A sum of squares for five Pauli strings on three qubits

Each site has a spin ½ with Pauli matrices X, Y, Z, and a string is a product of these. Enclose the lowest eigenvalue E₀ of
  (a) H = −Y₁ + 3Z₁X₃ + Y₂X₃ + 2X₂Z₃ + Y₁X₂X₃
  (b) H = 2Y₁ − 2Z₁X₃ + Y₂X₃ − X₂Z₃ − 2Y₁X₂X₃

Bounds are rounded outwards (lower ones down, upper ones up). Unless stated otherwise, percentages come from the rounded numbers as printed.

(a) Giving each term its own lowest eigenvalue, E₀ ≥ −8. The aim is to write the energy as a constant plus squares A†A, whose means cannot be negative. In A†A, two strings with real coefficients leave a cross term only if they commute, and a relative factor i reverses that. Take
  A₁ = 2Y₁ + 9Y₂X₃ − 2iY₁Z₂ + 6Z₁Y₂ − 4Z₂Y₃
    A₁†A₁ = 141 + 36Y₁Y₂X₃ − 16Y₁Z₂Y₃ + 36Y₁X₂X₃ + 108Z₁X₃ + 72X₂Z₃
  A₂ = X₂ + iZ₂X₃ − iY₁Z₂X₃ − Y₁X₂
    A₂†A₂ = 4 + 4Y₂X₃ − 4Y₁Y₂X₃ − 4Y₁
Let W = A₁†A₁ + 9A₂†A₂, and compare it with the energy term by term:
operator | coefficient in W | in 36H
Y₁ | 9·(−4) = −36 | −36
Z₁X₃ | 108 | 108
Y₂X₃ | 9·4 = 36 | 36
X₂Z₃ | 72 | 72
Y₁X₂X₃ | 36 | 36
Y₁Y₂X₃ | 36 + 9·(−4) = 0 | 0
Y₁Z₂Y₃ | −16 | 0
1 | 141 + 9·4 = 177 | 0
So 36H = W − 177 + 16Y₁Z₂Y₃. As ⟨W⟩ ≥ 0 and no string's mean exceeds 1 in size, E₀ ≥ (−177 − 16)/36 = −193/36 ≥ −5.3612.

For an upper bound, take the state (unnormalized, with Z = 1 on ↑):
  5|↑↑↑⟩ + (−3 − 3i)|↑↑↓⟩ + (−3 + 4i)|↑↓↑⟩ + (−1 − 4i)|↑↓↓⟩ + (3 + 3i)|↓↑↑⟩ + 5|↓↑↓⟩ + (−1 − 4i)|↓↓↑⟩ + (3 − 4i)|↓↓↓⟩ on sites 1, 2 and 3, with ⟨Y₁⟩ = 62/85, ⟨Z₁X₃⟩ = −56/85, ⟨X₂Z₃⟩ = −12/17, ⟨Y₂X₃⟩ = −82/85, ⟨Y₁X₂X₃⟩ = −22/85
This gives ⟨H⟩ = −62/85 + 3·(−56/85) − 82/85 + 2·(−12/17) − 22/85 = −454/85 ≤ −5.3411.

Hence −5.3612 ≤ E₀ ≤ −5.3411, a gap of 0.38% of the trial energy's depth below the spectrum's mean (at 0). Numerically (uncertified) E₀ ≈ −5.3589, so the upper bound has 89% of the slack. Of the unrounded lower bound's slack in the ground state, in shares rounded to add up, the squares in turn hold 100%, 0%, and the leftover terms 0%.

(b) Term by term, E₀ ≥ −8. Take
  A₁ = 5Z₁X₃ − X₂Z₃ − Y₁X₂X₃ + 4iX₁X₂ + 2iZ₁X₂Y₃ + 2Z₁Y₂
    A₁†A₁ = 51 − 40Y₁X₂X₃ − 20X₂Z₃ + 20Y₂X₃ − 12Z₁X₃ + 4X₁Z₂X₃ + 8Z₂Y₃
  A₂ = 4Z₁ − 7X₃ − iZ₂X₃ + iZ₂Z₃ − iY₁Z₂X₃ − 5Y₁X₃
    A₂†A₂ = 93 − 56Z₁X₃ − 8X₁Z₂X₃ − 14Z₂Y₃ + 72Y₁ − 10Y₁Z₂Y₃
Let W = 2A₁†A₁ + A₂†A₂:
operator | in W | in 40H
Y₁ | 72 | 80
Z₁X₃ | 2·(−12) − 56 = −80 | −80
Y₂X₃ | 2·20 = 40 | 40
X₂Z₃ | 2·(−20) = −40 | −40
Y₁X₂X₃ | 2·(−40) = −80 | −80
X₁Z₂X₃ | 2·4 − 8 = 0 | 0
Z₂Y₃ | 2·8 − 14 = 2 | 0
Y₁Z₂Y₃ | −10 | 0
1 | 2·51 + 93 = 195 | 0
So 40H = W − 195 + 8Y₁ − 2Z₂Y₃ + 10Y₁Z₂Y₃. Thus E₀ ≥ (−195 − 8 − 2 − 10)/40 = −43/8 = −5.375.

For an upper bound, take the state:
  7|↑↑↑⟩ + (3 + 6i)|↑↑↓⟩ + (3 − 6i)|↑↓↑⟩ + (−4 − 5i)|↑↓↓⟩ + (−3 − 6i)|↓↑↑⟩ + 7|↓↑↓⟩ + (−4 − 5i)|↓↓↑⟩ + (−3 + 6i)|↓↓↓⟩ on sites 1, 2 and 3, with ⟨Y₁⟩ = −9/10, ⟨Z₁X₃⟩ = 13/30, ⟨X₂Z₃⟩ = 7/10, ⟨Y₂X₃⟩ = −71/90, ⟨Y₁X₂X₃⟩ = 17/30
This gives ⟨H⟩ = 2·(−9/10) − 2·(13/30) − 71/90 − 7/10 − 2·(17/30) = −238/45 ≤ −5.2888.

Hence −5.375 ≤ E₀ ≤ −5.2888, a gap of 1.6% of the trial energy's depth below the spectrum's mean (at 0). Numerically E₀ ≈ −5.3080, so the lower bound has 78% of the slack. The squares hold 32%, 25%, and the leftover terms 43%.